A moment bootstrap for the extended Hubbard model on the tetragonal lattice at n = 2/3

Spin-½ electrons move on an infinite three-dimensional lattice. The bond vectors, in the lattice basis, are of two types:
  α (in the layers): (1,0,0), (0,1,0), with t = 1, V = 1
  β (between layers): (0,0,1), with t = 0.7, V = 0.7
Each site has six bonds.

  H = Σ_bonds [−t T_ij + V n_i n_j] + Σ_sites U d_i,

with T_ij = Σ_σ (c†_iσ c_jσ + h.c.), n_i = n_i↑ + n_i↓ and d_i = n_i↑ n_i↓. Here U = 4. There are n = 2/3 electrons per site, and e is the ground-state energy per site. Which families of operators raise the lower bound on e most?

Bounds on e are rounded outwards (lower ones down, upper ones up). Gaps and percentages come from the rounded bounds.

For any operators O_a, the matrix ⟨O_a† O_b⟩ is positive semidefinite. The expectation values (moments) of a ground state averaged over the symmetries of H obey this. So the least energy of all symmetric moments that do, and that have the given density, is a lower bound, which a sum of squares certifies. Sites are named by position, so 100 is the site at (1,0,0). The equation of motion
  [c↑(111), H] = −[c↑(011) + c↑(101) + c↑(121) + c↑(211)] − 0.7 [c↑(110) + c↑(112)] + 4 n↓(111) c↑(111) + [n(011) + n(101) + n(121) + n(211)] c↑(111) + 0.7 [n(110) + n(112)] c↑(111)
suggests which O to try.

Positive density matrices on single bonds, kept throughout, give e ≥ −2.8205. At that optimum the amplitudes g = ⟨c†_i↑ c_j↑⟩ around a site have Σg² = 6 × 0.333² ≈ 0.665, above Pauli's limit ⟨n↑⟩(1 − ⟨n↑⟩) = 0.333 × 0.667 ≈ 0.222. Operators are taken from windows: those of radius 0 to 2, counted in bonds, around the sites 000 010 hold 2, 12 and 38 sites. Taking as O every c_i and c†_i in the largest window gives −1.1305. That optimum has Σg² = 4 × 0.1796² + 2 × 0.1289² ≈ 0.162. The site is empty, spin up, spin down or doubly occupied with probabilities 0.500, 0.167, 0.167 and 0.166, for which Cauchy–Schwarz allows 0.167(√0.500 + √0.166)² ≈ 0.207. Adding b_iσ = (2n_i,−σ − 1)c_iσ gives −1.0763. With windows of radius 0, 1 and 2 this bound is −2.8205, −1.2196 and −1.0763.

Upper bounds come from trial states. Uncorrelated sites, filled at random so as to minimize just the on-site terms, have energy 1.2. A Hartree–Fock state in a doubled cell (local spins up to 0.33, a net spin of 0.17 per site, densities that differ by up to 0.79 on equivalent sites) gives e ≤ −0.1684. Separate rods holding 2/3 of the bonds, in matrix-product states of bond dimension 50, give e ≤ 0.0824. A gap is the distance from a lower bound to −0.1684, relative to the energy 1.2 + 0.1684 = 1.3684 gained over the uncorrelated sites.

Each round now tries every remaining family and keeps the best. One-site operators fill the window of radius 2, and the others that of radius 1, which has 15 bonds. Here a pair i, j is a bond; l is two bonds from i; ñ_i = n_i − 1; S is the spin. Adjoints and all spin components are included. The 4-site ρ is the density matrix of the sites 000 001 010 011. A ground state also has ⟨[H, O]⟩ = 0, which is tried for number-conserving O of low degree whose equation needs no new moments. Each entry is the rise of the rounded lower bound, in percent of the distance 0.9079 from −1.0763 to the upper bound, and 0 stands for anything under 0.05.
family | new moments at first | round 1 | round 2 | round 3 | round 4 | round 5
{n_i, n_i², S_i, c†_i c_j} | 279 | 9.0 | 2.7 | 3.8 | kept | kept
{c_i c_i, c_i c_j} | 98 | 0.6 | 0 | 0 | 0 | 0
ñ_i c_j | 178 | 43.0 | kept | kept | kept | kept
S_i c_j | 219 | 0.2 | 5.0 | kept | kept | kept
c†_i c_j c_j | 178 | 0.8 | 2.2 | 2.6 | 4.1 | kept
S_i S_j | 49 | 0 | 0 | 0 | 0.1 | 0
S_i b_j | 219 | 1.8 | 0.9 | 0.7 | 0.3 | 0.2
ñ_i b_j | 178 | 29.5 | 2.8 | 3.1 | 1.9 | 0.3
c†_i c_l | 210 | 0 | 0 | 0 | 2.3 | 0.6
4-site ρ | 275 | 8.8 | 2.5 | 1.4 | 0.5 | 0.3
⟨[H, O]⟩ = 0 | 0 | no equations | no equations | no equations | 1.2 | 0.1
Once ñ_i c_j is in, the gain from S_i c_j grows from 0.2% to 5.0%. Once {n_i, n_i², S_i, c†_i c_j} is in, the gain from c†_i c_l grows from 0% to 2.3%. Most of what ñ_i b_j offered in round 1 is also supplied by ñ_i c_j. Most of what {n_i, n_i², S_i, c†_i c_j} offered in round 1 is also supplied by ñ_i c_j.

In the ladder each row adds to those above it. The last columns are some uncertified means at one optimum. Sums and limits use their unrounded values.
added | moments | largest matrix | seconds for this solve alone | lower bound | gap | d_i | T_ij on α | n_i n_j on α | T_ij on β | n_i n_j on β | Σg² | its Cauchy–Schwarz limit
bonds only | 18 | 4 | <0.1 | −2.8205 | 194% | 0.089 | 1.332 | 0.156 | 1.332 | 0.156 | 0.665 | 0.220
c_i | 48 | 38 | <0.1 | −1.1305 | 70% | 0.166 | 0.718 | 0.001 | 0.515 | 0.001 | 0.162 | 0.207
b_i | 108 | 76 | 0.2 | −1.0763 | 66% | 0.138 | 0.711 | 0.057 | 0.516 | 0.057 | 0.160 | 0.219
ñ_i c_j | 286 | 106 | 0.7 | −0.6862 | 38% | 0.087 | 0.653 | 0.217 | 0.453 | 0.224 | 0.132 | 0.219
S_i c_j | 569 | 136 | 2 | −0.6412 | 35% | 0.086 | 0.649 | 0.231 | 0.452 | 0.239 | 0.131 | 0.219
{n_i, n_i², S_i, c†_i c_j} | 822 | 136 | 2 | −0.6066 | 32% | 0.090 | 0.646 | 0.235 | 0.458 | 0.254 | 0.131 | 0.220
c†_i c_j c_j | 1123 | 166 | 3 | −0.5691 | 29% | 0.090 | 0.655 | 0.256 | 0.466 | 0.278 | 0.134 | 0.220
c†_i c_l | 1565 | 167 | 8 | −0.5639 | 29% | 0.088 | 0.655 | 0.261 | 0.468 | 0.282 | 0.135 | 0.220

From the bound −0.5639 after round 5, leaving out c_i costs 0.1749; ñ_i c_j costs 0.1323; {n_i, n_i², S_i, c†_i c_j} costs 0.0538; S_i c_j costs 0.0448; b_i costs 0.0436; c†_i c_j c_j costs 0.0215; c†_i c_l costs 0.0052.

The gap 0.3955 of the best bound splits among the terms of H by the difference of their uncertified means:
term | coefficient per site | mean in the bound | in the best trial state | part of the gap
d_i | 4 | 0.0883 | 0.0946 | 0.0252
T_ij on α bonds | −2 | 0.6549 | 0.5131 | 0.2836
n_i n_j on α bonds | 2 | 0.2613 | 0.2570 | −0.0086
T_ij on β bonds | −0.7 | 0.4677 | 0.3264 | 0.0989
n_i n_j on β bonds | 0.7 | 0.2821 | 0.2768 | −0.0037
These approximate parts add up to 0.3954.

Result: −0.5639 ≤ e ≤ −0.1684, a gap of 29%.